Which solvable potential comes closest to a power plus a logarithm in two dimensions?

In the continuum in two dimensions, H = −∇² + V(r) (ħ = 1, mass ½), with V(r) = r + 15 ln r. With n radial nodes, bound the levels (n = 1, m = 0), (n = 0, |m| = 2), (n = 1, |m| = 1) and (n = 2, m = 0) by pointwise comparison with solvable potentials. Errors, in brackets, are relative to the kinetic energy.

Bounds are rounded outwards (lower ones down, upper ones up). Errors and the gap come from the printed numbers.

Let U be V plus the centrifugal term. If U − W ≥ c everywhere, min–max puts each level above c plus W's level, and U − W ≤ c puts it below. Each c is proved in interval arithmetic, for rounded parameters. Only some of the forms tried are listed. On each side the last is the best, leaving aside any that barely improves on a simpler one. Errors are measured from the middle of the node count's interval.

For n = 1, m = 0, U = r + 15 ln r − 0.25/r², and a validated node count gives 5.563 < E < 5.564, with a kinetic energy near 7.97.
- The Coulomb form, W = s(s − 1)/r² − b/r, has the level −b²/(2n + 2s)². With s = 0.5 and b = 8.31: W = −0.25/r² − 8.31/r and U − W ≥ 6.685, tightest at r ≈ 0.53. Adding −(8.31/3)² ≈ −7.673 gives E ≥ −0.99 (82%).
- From below, the search found no gain from moving s away from 0.5 in the Coulomb form.
- The oscillator form, W = s(s − 1)/r² + b²r², has the level b(4n + 2s + 1). With s = 0.5 and b = 2.69: W = −0.25/r² + 7.2361r² and U − W ≤ −6.195, tightest at r ≈ 1.1. Adding 2.69·6 ≈ 16.140 gives E ≤ 9.95 (55%).
- The trigonometric Rosen–Morse form, W = s(s − 1)α²/sin²(αr) − bα cot(αr), has the level −b²/(2n + 2s)² + α²(n + s)² inside a wall at π/α. With α = 1.3, s = 1.13 and b = 7.55: W = 0.248261/sin²(1.3r) − 9.815 cot(1.3r) and U − W ≤ 3.671, tightest at r ≈ 0.15 and 1.3. Adding 2.769² − (7.55/4.26)² ≈ 4.526 gives E ≤ 8.20 (33%).
- From above, the search found no gain from moving s away from 0.5 in the oscillator form.
The gap is 115%. This is how far the two best curves lie from U:
r | 0.084 | 0.61 | 0.96 | 1.3 | 1.7
probability inside r | 2% | 15% | 50% | 84% | 97%
Coulomb, below | 55.2 | 0.1 | 2.3 | 4.9 | 7.9
trigonometric Rosen–Morse, above | 7.6 | 2.0 | 0.6 | 0.01 | 1.8

For n = 0, |m| = 2, U = r + 15 ln r + 3.75/r², and a validated node count gives 8.391 < E < 8.392, with a kinetic energy near 8.01.
- Coulomb, with s = 2.5 and b = 14.1: W = 3.75/r² − 14.1/r and U − W ≥ 14.984, tightest at r ≈ 0.89. Adding −(14.1/5)² ≈ −7.952 gives E ≥ 7.03 (17%).
- The Pöschl–Teller form, W = α²s(s − 1)/sinh²(αr) − α²b(b + 1) sech²(αr), has the level −α²(b − s − 2n)² if b > s + 2n. With α = 0.81, s = 2.13 and b = 5.4: W = 1.57916709/sinh²(0.81r) − 22.674816 sech²(0.81r) and U − W ≥ 15.229, tightest at r ≈ 0.58 and 1.3. Adding −(0.81·3.27)² ≈ −7.016 gives E ≥ 8.21 (2.3%).
- Oscillator, with s = 2.5 and b = 2.64: W = 3.75/r² + 6.9696r² and U − W ≤ −5.894, tightest at r ≈ 1.1. Adding 2.64·6 ≈ 15.840 gives E ≤ 9.95 (19%).
- Trigonometric Rosen–Morse, with α = 0.82, s = 3.03 and b = 16: W = 4.13586516/sin²(0.82r) − 13.12 cot(0.82r) and U − W ≤ 9.306, tightest at r ≈ 0.57 and 1.3. Adding 2.4846² − (16/6.06)² ≈ −0.798 gives E ≤ 8.51 (1.5%).

For n = 1, |m| = 1, U = r + 15 ln r + 0.75/r², and a validated node count gives 11.137 < E < 11.138, with a kinetic energy near 8.14.
- Coulomb, with s = 1.5 and b = 14.1: W = 0.75/r² − 14.1/r and U − W ≥ 14.984, tightest at r ≈ 0.89. Adding −(14.1/5)² ≈ −7.952 gives E ≥ 7.03 (50%).
- Pöschl–Teller, with α = 0.92, s = 1.23 and b = 5.37: W = 0.23944656/sinh²(0.92r) − 28.95272016 sech²(0.92r) and U − W ≥ 14.327, tightest at r ≈ 0.28 and 1.5. Adding −(0.92·2.14)² ≈ −3.876 gives E ≥ 10.45 (8.4%).
- Oscillator, with s = 1.5 and b = 2.05: W = 0.75/r² + 4.2025r² and U − W ≤ −1.789, tightest at r ≈ 1.4. Adding 2.05·8 ≈ 16.400 gives E ≤ 14.62 (43%).
- Trigonometric Rosen–Morse, with α = 0.9, s = 2.03 and b = 12.9: W = 1.693629/sin²(0.9r) − 11.61 cot(0.9r) and U − W ≤ 8.752, tightest at r ≈ 0.32 and 1.6. Adding 2.727² − (12.9/6.06)² ≈ 2.905 gives E ≤ 11.66 (6.4%).

For n = 2, m = 0, U = r + 15 ln r − 0.25/r², and a validated node count gives 13.925 < E < 13.926, with a kinetic energy near 8.27.
- Coulomb, with s = 0.5 and b = 14.1: W = −0.25/r² − 14.1/r and U − W ≥ 14.984, tightest at r ≈ 0.89. Adding −(14.1/5)² ≈ −7.952 gives E ≥ 7.03 (83%).
- Oscillator, with s = 0.5 and b = 1.68: W = −0.25/r² + 2.8224r² and U − W ≤ 1.506, tightest at r ≈ 1.7. Adding 1.68·10 ≈ 16.800 gives E ≤ 18.31 (53%).
- Trigonometric Rosen–Morse, with α = 0.86, s = 1.43 and b = 11.3: W = 0.45478004/sin²(0.86r) − 9.718 cot(0.86r) and U − W ≤ 10.41, tightest at r ≈ 0.21 and 2.0. Adding 2.9498² − (11.3/6.86)² ≈ 5.988 gives E ≤ 16.40 (30%).

By these comparisons, the step from (n = 1, m = 0) up to (n = 0, |m| = 2) is between 0.01 and 9.5, which proves their order.